Exactly solvable pieces for the spin-1/2 Heisenberg model on the Shastry–Sutherland lattice, J = (1, 1/2)

Spins 1/2 sit on the infinite Shastry–Sutherland lattice (a square lattice with orthogonal diagonal dimers, equivalent to the tiling 3².4.3.4). Its 2D cell has four sites (A1 to A4), and A2(−1,0) is A2 shifted by (−1,0) cells. Each cell's ten bonds form two symmetry classes:
class 1, J₁ = 1: A1–A2, A1–A2(−1,0), A1–A3, A1–A3(0,1), A2–A4, A2–A4(0,1), A3–A4, A3–A4(−1,0) (making a connected net)
class 2, J₂ = 1/2: A1–A4(−1,1), A2–A3 (making dimers)
H = Σ J Sᵢ·Sⱼ counts each bond once, with ħ = 1. Bound the ground-state energy per site, e.

Decimal bounds are rounded outwards (lower ones down, upper ones up). Gaps and percentages come from the printed numbers.

Let cₖ be the mean of ⟨S·S⟩ over class k. The classes have 2 and 1/2 bonds per site, so e = 2c₁ + (1/4)c₂. An operator inequality on a small piece, averaged over its symmetry copies, constrains c₁ and c₂ in any state. Minimizing e under such constraints gives a lower bound. A piece's sites are numbered as listed, and a sum of spins shares its letter with its quantum number.

Single bonds allow −3/4 ≤ c₁, c₂ ≤ 1/4, so e ≥ −27/16, with the optimum c = (−3/4, −3/4).

Stars.
(a) On the four-arm star {A1, A2, A3, A2(−1,0), A3(0,1)}, K = S₂+S₃+S₄+S₅ and T = S₁+K give S₁·K = (1/2)T(T+1) − (1/2)K(K+1) − 3/8, with minimum −3/2 at (K, T) = (2, 3/2) (next −1 at (1, 1/2), then 0 at (0, 1/2)). Its four bonds of class 1 give 4c₁ ≥ −3/2, which the last optimum's −3 violates.
(b) On the five-arm star {A1, A2, A3, A2(−1,0), A3(0,1), A4(−1,1)}, K = S₂+…+S₆ and T = S₁+K give S₁·K = (1/2)T(T+1) − (1/2)K(K+1) − 3/8, with minimum −7/4 at (K, T) = (5/2, 2) (next −5/4 at (3/2, 1), then −3/4 at (1/2, 0)). Its bonds 1–2, 1–3, 1–4, 1–5 (class 1) and 1–6 (class 2) give 4c₁ + c₂ ≥ −7/4, which the last optimum's −15/4 violates.
By (a) and (b), e = (1/4)(4c₁) + (1/4)(4c₁ + c₂) ≥ −3/8 − 7/16 = −13/16, now at c = (−3/8, −1/4).

Simplices.
(c) On the triangle {A1, A2, A3}, T = S₁+S₂+S₃ gives S₁·S₂ + S₁·S₃ + S₂·S₃ = (1/2)T(T+1) − 9/8, with minimum −3/4 at T = 1/2 (next 3/4 at 3/2). Its bonds 1–2, 1–3 (class 1) and 2–3 (class 2) give 2c₁ + c₂ ≥ −3/4, which the last optimum's −1 violates.
By (a) and (c), e = (3/8)(4c₁) + (1/4)(2c₁ + c₂) ≥ −9/16 − 3/16 = −3/4, now at c = (−3/8, 0).

Complete multipartite pieces.
(d) On the square {A1, A4, A2, A3} (opposite corners first), K = S₁+S₂, L = S₃+S₄ and T = K+L give K·L = (1/2)T(T+1) − (1/2)L(L+1) − (1/2)K(K+1), with minimum −2 at (K, L, T) = (1, 1, 0) (next −1 at (1, 1, 1)). Its four bonds of class 1 give 4c₁ ≥ −2, which the last optimum's −3/2 satisfies.
They gain nothing, as c = (−3/8, 0) still satisfies the one inequality kept for these pieces.

Pieces with weighted inner bonds.
(e) On the 5-site piece {A1, A2(−1,0), A3(0,1), A2, A3}, K = S₄+S₅, L = S₂+S₃+K and T = S₁+L give 2S₁·L + S₄·S₅ = T(T+1) − L(L+1) + (1/2)K(K+1) − 3/2, with minimum −11/4 at (K, L, T) = (0, 1, 1/2) and (1, 2, 3/2) (next −7/4 at (1, 1, 1/2)). Its bonds 1–2, 1–3, 1–4, 1–5 (class 1) and 4–5 (class 2), counted with their weights, give 8c₁ + c₂ ≥ −11/4, which the last optimum's −3 violates.
By (e), e = (1/4)(8c₁ + c₂) ≥ −11/16, now at c = (−4/11, 7/44).

Trial states give upper bounds.
Put A2 and A3 down and A1 and A4 up in every cell. Then 8 of 8 and 0 of 2 bonds are antiparallel, so c = (−1/4, 1/4) and e ≤ −7/16 = −0.4375.
On each antiparallel bond, with i up and j down, now apply exp(−2iθ SˣᵢSʸⱼ), and write s = sin θ, u = cos θ. These gates commute, and a partner of spin S shortens a site's mean spin by u^(2S). Summing 2S over a site's partners gives m = 4. With g = uᵐ⁻¹, a gated bond's ⟨S·S⟩ is multiplied by gᵢgⱼ + s(gᵢ + gⱼ), and any other's by u^(2S) for each partner that its ends don't share:
  c₁ = −(1/4)u⁶ − (1/2)su³
  c₂ = (1/4)u⁴
At s = 0.28, c ≈ (−0.31955, 0.21234) and e ≤ −0.5860.
Or isolate the braced square {A1, A4, A2, A3}, repeated in every cell. Rotation-averaged ground states make all other bonds vanish. On {A1, A4, A2, A3}, K = S₁+S₂, L = S₃+S₄ and T = K+L give K·L + (1/2)S₃·S₄ = (1/2)T(T+1) − (1/4)L(L+1) − (1/2)K(K+1) − 3/8, with minimum −15/8 at (K, L, T) = (1, 1, 0). So e ≤ (−15/8)/4 = −15/32 = −0.46875.

Each row keeps the pieces above it, except in the last column. Gaps run from the exact fractions above to the −0.5860 of the gated state, relative to its magnitude.
pieces added | inequalities kept for these pieces (the strongest for each left side) | e ≥ | gap | e ≥ from these and single bonds
single bonds | 4 | −1.6875 | 188% | −1.6875
stars | 5 | −0.8125 | 39% | −0.8125
simplices | 1 | −0.7500 | 28% | −0.9375
complete multipartite pieces | 1 | −0.7500 | 28% | −1.1875
pieces with weighted inner bonds | 29 | −0.6875 | 17% | −0.6875
The last column also rests on:
  for simplices, e = (3/4)(−c₂) + (2c₁ + c₂) ≥ −3/16 − 3/4 = −15/16
  for complete multipartite pieces, e = (1/4)c₂ + (1/2)(4c₁) ≥ −3/16 − 1 = −19/16
Of the inequalities kept in all rows together, 31 aren't printed above, as no bound in the table needs them.

So −0.6875 ≤ e ≤ −0.5860. With e ≤ −0.5860, the inequalities above force −0.375 ≤ c₁ ≤ −0.265; c₂ ≥ −0.219. Separable pairs have c₁ ≥ −1/4, so there are entangled bonds in class 1.

Varying J₂ alone also uses:
  28c₁ + 9c₂ ≥ −35/4, from weights 6 (1–2, 1–3, 1–4, 1–5, 1–6), 3 (2–3) and 2 (4–5, 4–6) on the 6-site piece {A1, A2, A3, A4(−1,1), A2(−1,0), A3(0,1)}
The bound is then a broken line:
J₂ | optimal c | e ≥
0 to 1/2 | (−3/8, 1/4) | −3/4 + (1/8)J₂
1/2 to 9/7 | (−4/11, 7/44) | −8/11 + (7/88)J₂
9/7 to 2 | (−1/5, −7/20) | −2/5 − (7/40)J₂